One electron on the bare nuclei of C₄H₇F₃ (SMILES CC(C)C(F)(F)F)

The 14 nuclei of C₄H₇F₃ are fixed by this idealized Z-matrix, in bohr and degrees:
C1
C2 C1 2.89
C3 C2 2.89 C1 110.3
C4 C2 2.87 C1 110.8 C3 −123
F5 C4 2.55 C2 111.7 C1 61
F6 C4 2.55 C2 111 C1 −59
F7 C4 2.55 C2 111 C1 −178
H8 C1 2.07 C2 110.8 C3 −59
H9 C1 2.07 C2 110.9 C3 −178
H10 C1 2.07 C2 111.4 C3 62
H11 C2 2.07 C1 108.3 H8 60
H12 C3 2.07 C2 110.9 C1 178
H13 C3 2.07 C2 111.4 C1 −62
H14 C3 2.07 C2 110.8 C1 59
One nonrelativistic electron in ℝ³ has H = −½Δ − Σ Zᵢ/rᵢ in atomic units. We enclose the deepest levels of this ion, C₄H₇F₃⁵⁷⁺.

Bounds are rounded outwards (lower ones down, upper ones up). Percentages come from the printed numbers.

Near a nucleus Z, the other 13 attract by Φ + U₁ + U₂ + …, where the multipole Uₗ has the angular mean square (Mₗrˡ)²/(2l+1), so M₁ is the field. Its 1s level should be near e = −Z²/2 − Φ. Distances are shown rounded, but all sums use them unrounded.
F5: Φ = 6/5.49 + 6/4.49 + 6/5.50 + 6/2.55 + 9/4.11 + 9/4.13 + 1/7.40 + 1/6.17 + 1/4.98 + 1/6.21 + 1/6.19 + 1/4.99 + 1/7.41 ≈ 11.395, so e ≈ −51.895. The fields, 0.92 from C4, 0.53 from F6, 0.53 from F7, 0.30 from C2 and 9 more, combine to M₁ = 2.32; M₂ = 0.503 and M₃ = 0.144.
F6: Φ = 6/5.43 + 6/4.47 + 6/6.996 + 6/2.55 + 9/4.11 + 9/4.10 + 1/7.31 + 1/4.86 + 1/6.15 + 1/4.93 + 1/7.56 + 1/7.63 + 1/8.55 ≈ 11.128, so e ≈ −51.628. The fields, 0.92 from C4, 0.53 from F7, 0.53 from F5, 0.30 from C2 and 9 more, combine to M₁ = 2.34; M₂ = 0.525 and M₃ = 0.148.
F7: Φ = 6/6.997 + 6/4.47 + 6/5.43 + 6/2.55 + 9/4.13 + 9/4.10 + 1/8.55 + 1/7.56 + 1/7.63 + 1/4.93 + 1/4.86 + 1/6.16 + 1/7.31 ≈ 11.116, so e ≈ −51.616. The fields, 0.92 from C4, 0.53 from F6, 0.53 from F5, 0.30 from C2 and 9 more, combine to M₁ = 2.34; M₂ = 0.525 and M₃ = 0.148.

Cutting space into disjoint balls and their exterior, with Neumann conditions, lowers every level. For a nucleus alone in a ball of radius d, the slopes of hydrogen's regular s and p solutions at Zd give floors, in units of Z²: F (d = 1) has its first two levels above −0.501×81 and −0.149×81; C (d = 0.7) has no level under −0.522×36; H (d = 0.6) has no level under −2.557. In C4's ball the others attract by at most Σ Z/(distance − 0.7) ≈ 2×6/4.04 + 6/2.17 + 3×9/1.85 + 2×1/5.85 + 2×1/4.51 + 2×1/4.56 + 1/3.32, which rounds up to 21.9. The exterior's potential is harmonic, so it is lowest on some ball's surface. For each ball, here are that attraction, the floors under its first two levels, and the floor under the potential on its surface.
ball | others | first | second | surface
C1, C3 | 14.1 | −32.9 | – | −22.7
C2 | 17.9 | −36.7 | – | −26.5
C4 | 21.9 | −40.7 | – | −30.5
F5 | 15.5 | −56.1 | −27.6 | −24.5
F6, F7 | 15.1 | −55.7 | −27.2 | −24.1
H11 (the worst H) | 16.5 | −19.1 | – | −18.2
So at most 3 levels lie under ρ = −40.7, set by C4's first level, and the ground energy is at least −56.1, against −1682 for the united atom. The balls tried give no ρ a full hartree above the 1s levels of C, so those aren't enclosed.

With that count, Temple's lower bound lies about σ²/(−40.7 − e) under the energy of a trial function with variance σ². A plain 1s has σ² ≈ M₁²/Z² + 9M₂²/2Z⁴ + 45M₃²/Z⁶. The factor 1 + Σ Uₗ(1/(lZ²) + r/((l+1)Z)), over l ≤ L, cancels those multipoles and gains about 9M₁²/4Z⁴ + 15M₂²/2Z⁶ + 525M₃²/8Z⁸.
F5: σ² ≈ 2.32²/81 + 0.503²/1458 + 0.144²/11810 ≈ 0.067, and with every remainder bounded it is at most 0.067, costing 0.067/11.2 = 0.0060. Polarizing gains 0.0018 + 3.6×10⁻⁶ + 3.2×10⁻⁸, and leaves σ² ≤ 0.00029, 2.9×10⁻⁵, 2.6×10⁻⁵ for L = 1, 2, 3.
F6: σ² ≈ 2.34²/81 + 0.525²/1458 + 0.148²/11810 ≈ 0.068, and with every remainder bounded it is at most 0.068, costing 0.068/10.9 = 0.0062. Polarizing gains 0.0019 + 3.9×10⁻⁶ + 3.3×10⁻⁸, and leaves σ² ≤ 0.00031, 3.0×10⁻⁵, 2.7×10⁻⁵ for L = 1, 2, 3.
F7: σ² ≈ 2.34²/81 + 0.525²/1458 + 0.148²/11810 ≈ 0.068, and with every remainder bounded it is at most 0.068, costing 0.068/10.9 = 0.0062. Polarizing gains 0.0019 + 3.9×10⁻⁶ + 3.3×10⁻⁸, and leaves σ² ≤ 0.00031, 3.0×10⁻⁵, 2.7×10⁻⁵ for L = 1, 2, 3.

Lehmann's method treats the 3 functions together: if (H−λ)(H−ρ) is negative on the span of m of them, m levels lie between λ and ρ. Terms between sites are bounded by Cauchy–Schwarz. This and Ritz's upper bounds take 0.4 s of interval arithmetic. The table has each level's enclosure without polarization, its widths before rounding as L grows, and the best enclosure.
level | near | L=0 | widths at L=1, 2, 3 | best | width/Φ
1 | F5 | [−51.9007, −51.8946] | 3×10⁻⁵, 2×10⁻⁶, 2×10⁻⁶ | [−51.896482, −51.896479] | 3×10⁻⁵%
2 | F6 | [−51.6340, −51.6277] | 3×10⁻⁵, 2×10⁻⁶, 2×10⁻⁶ | [−51.629616, −51.629613] | 3×10⁻⁵%
3 | F7 | [−51.6219, −51.6156] | 3×10⁻⁵, 2×10⁻⁶, 2×10⁻⁶ | [−51.617512, −51.617509] | 3×10⁻⁵%

Only the rounding of the Z-matrix makes Φ differ within {F6, F7}, which symmetry would make equivalent. The F levels spread over at least 0.278, from F5 up to F7. To more digits F6's e is in [−51.6277300, −51.6277299], so level 2 lies between 0.00188 and 0.00189 below it. The balls' −56.1 was 8.1% too low.